Bose–Hubbard model on the dimerized chain at filling 1

Each site of the infinite dimerized chain (odd and even bonds alternate) holds any number of bosons, n = b†b. A site has 1 odd bond and 1 even bond.
H = −Σ_odd K_ij − ½ Σ_even K_ij + Σ u_i, with K_ij = b_i†b_j + h.c. and u = 3n(n − 1).
Bound e, the lowest energy per site at mean density ⟨n⟩ = 1.

Bounds and percentage ranges are rounded outwards (lower ends down, upper ends up). Gaps and other percentages come from the printed numbers.

Anderson's bound writes H as a sum of overlapping cluster Hamiltonians h, each at least its lowest level. A chemical potential handles the density: replacing u by v = u − 0.3n shifts e by −0.3. Each h conserves N = Σ n, so small N can be diagonalized (levels at or near the minimum are rounded down, to certified floors). For the tail of large N, h is bounded by a sum of one-site floors, since ±K_ij ≤ n_i + n_j.
An odd bond has h = −K₁₂ + (2/3)(v₁ + v₂). On |1, 1⟩, |2, 0⟩ (symmetrized) it is [−0.4, −2; −2, 3.6]. For N = 0…2 the lowest levels are 0, −1.2, −1.22843. For whole n the floor is 2n² − 3.2n ≥ 3n − 4.4 on each end, so h ≥ 3N − 8.8, which is at least 0.2 from N = 3 on.
An even bond has 1/2 times the h of an odd bond.
So e ≥ 0.3 + 1/2 × (−1.22843) + 1/2 × (−0.61422) ≥ −0.6214.

For the star of bonds around a site, let h be 0.72u − 1.74n at the centre, plus 0.27u − 0.54n − 0.5K for its odd neighbour, plus 0.01u + 0.11n − 0.25K for its even neighbour. For N = 0…5 the lowest levels are 0, −1.9479, −2.6307, −2.6289, −2.5598, −2.4268, and none is below −2.2316 from there to N = 10. For whole n the floor is 2.16n² − 4.65n ≥ 0.35n − 2.84 on the centre, 0.81n² − 1.85n ≥ 0.35n − 1.39 on one tip and 0.03n² − 0.17n ≥ 0.35n − 2.25 on one tip, so h ≥ 0.35N − 6.48, which is at least −2.63 from N = 11 on. The stars add up to H with u replaced by u − 2.17n, so e ≥ 2.17 − 2.6307 ≥ −0.4607.

Trial states bound e from above. The best Gutzwiller product of one-site states that was found has probabilities P(0), P(1), … ≈ 0.090, 0.821, 0.088, 0.001, <0.001, … with |⟨b⟩| = 0.67. From its unrounded amplitudes, on-site energy 0.549823 and hopping −0.674016 give e ≤ −0.1241. Products of clusters of 2 sites, holding all the odd bonds, give −0.3027. A pair gas starts from n = 1 everywhere, with energy 0. Exciting a bond to (|2, 0⟩ + |0, 2⟩)/√2 costs Δ = 6, with matrix element τ = 2 and 1 on odd and even bonds. Let ψ be the square root of a distribution that excites disjoint bonds with weight y² each, y = 0.29 and 0.14. As ψ ≥ 0 and no off-diagonal element of H is positive, other hops can be dropped, and a bond that is excited with probability w adds at most w(Δ − 2τ/y). The monomer–dimer recursion gives w ≥ 0.07504 and 0.01644. With 1/2 and 1/2 bonds per site that adds at most −0.3605, so e ≤ −0.3605. Matrix-product states of bond dimension 2, 4, 8 and 12 give −0.2251, −0.3944, −0.3949 and −0.3949.

In the table, a cluster's bonds first have equal weights within a class, each with its share of its ends. Then each u, n and bond gets its own weight. The chemical potential is optimized for every entry. Sectors up to the listed N are certified one by one, on symmetric states, which hold the lowest level by Perron–Frobenius. An asterisk means that the tail's floor is reached, so a higher N could do better. Reweighting the 7 consecutive sites stalled, so that entry repeats the equal weights' bound. Gaps from the reweighted bounds to −0.3949 are relative to T = 0.752, the size of the hopping energy in the matrix-product state.
clusters | sites | N ≤ | states in the largest sector | e ≥ (equal) | e ≥ (reweighted) | gap | seconds
bonds | 2, 2 | 24 | 13 | −0.6214 | −0.6214 | 30% | 0.2
stars | 3 | 12 | 91 | −0.4900 | −0.4587* | 8.5% | 0.5
4 consecutive sites | 4, 4 | 12 | 231 | −0.4571 | −0.4248 | 4.0% | 1
5 consecutive sites | 5 | 19 | 8855 | −0.4410 | −0.4074* | 1.7% | 7
6 consecutive sites | 6, 6 | 23 | 49140 | −0.4318 | −0.4020 | 0.94% | 60
7 consecutive sites | 7 | 19 | 177100 | −0.4256 | −0.4256 | 4.1% | 320
8 consecutive sites | 8, 8 | 14 | 58200 | −0.4212 | −0.3995* | 0.61% | 22

For the 8 consecutive sites, leaving the weights of n, of u or of the bonds unoptimized gives −0.4096, −0.4178 or −0.4123. With all weights free, also making equivalent sites agree on every P(n) up to n = 4 gives −0.3973. Thus −0.3973 ≤ e ≤ −0.3949, and the Gutzwiller bound is too high by 36% to 37% of T.

With the hopping scaled by s, using reweighted 4 consecutive sites:
s | e ≥ | Gutzwiller e ≤ | its largest |⟨b⟩|
1/4 | −0.0262 | 0.0000 | 0
1/2 | −0.1056 (limited by the tail) | 0.0000 | 0
3/4 | −0.2393 | −0.0067 | 0.37
5/4 | −0.6543 | −0.3247 | 0.78
3/2 | −0.9179 | −0.5698 | 0.83
2 | −1.5119 | −1.1337 | 0.89
As e is concave in s, the true hopping energy at s = 1 is at least (−0.6543 + 0.3949)/0.25 = −1.0376 and at most (−0.3949 + 0.2393)/0.25 = −0.6224.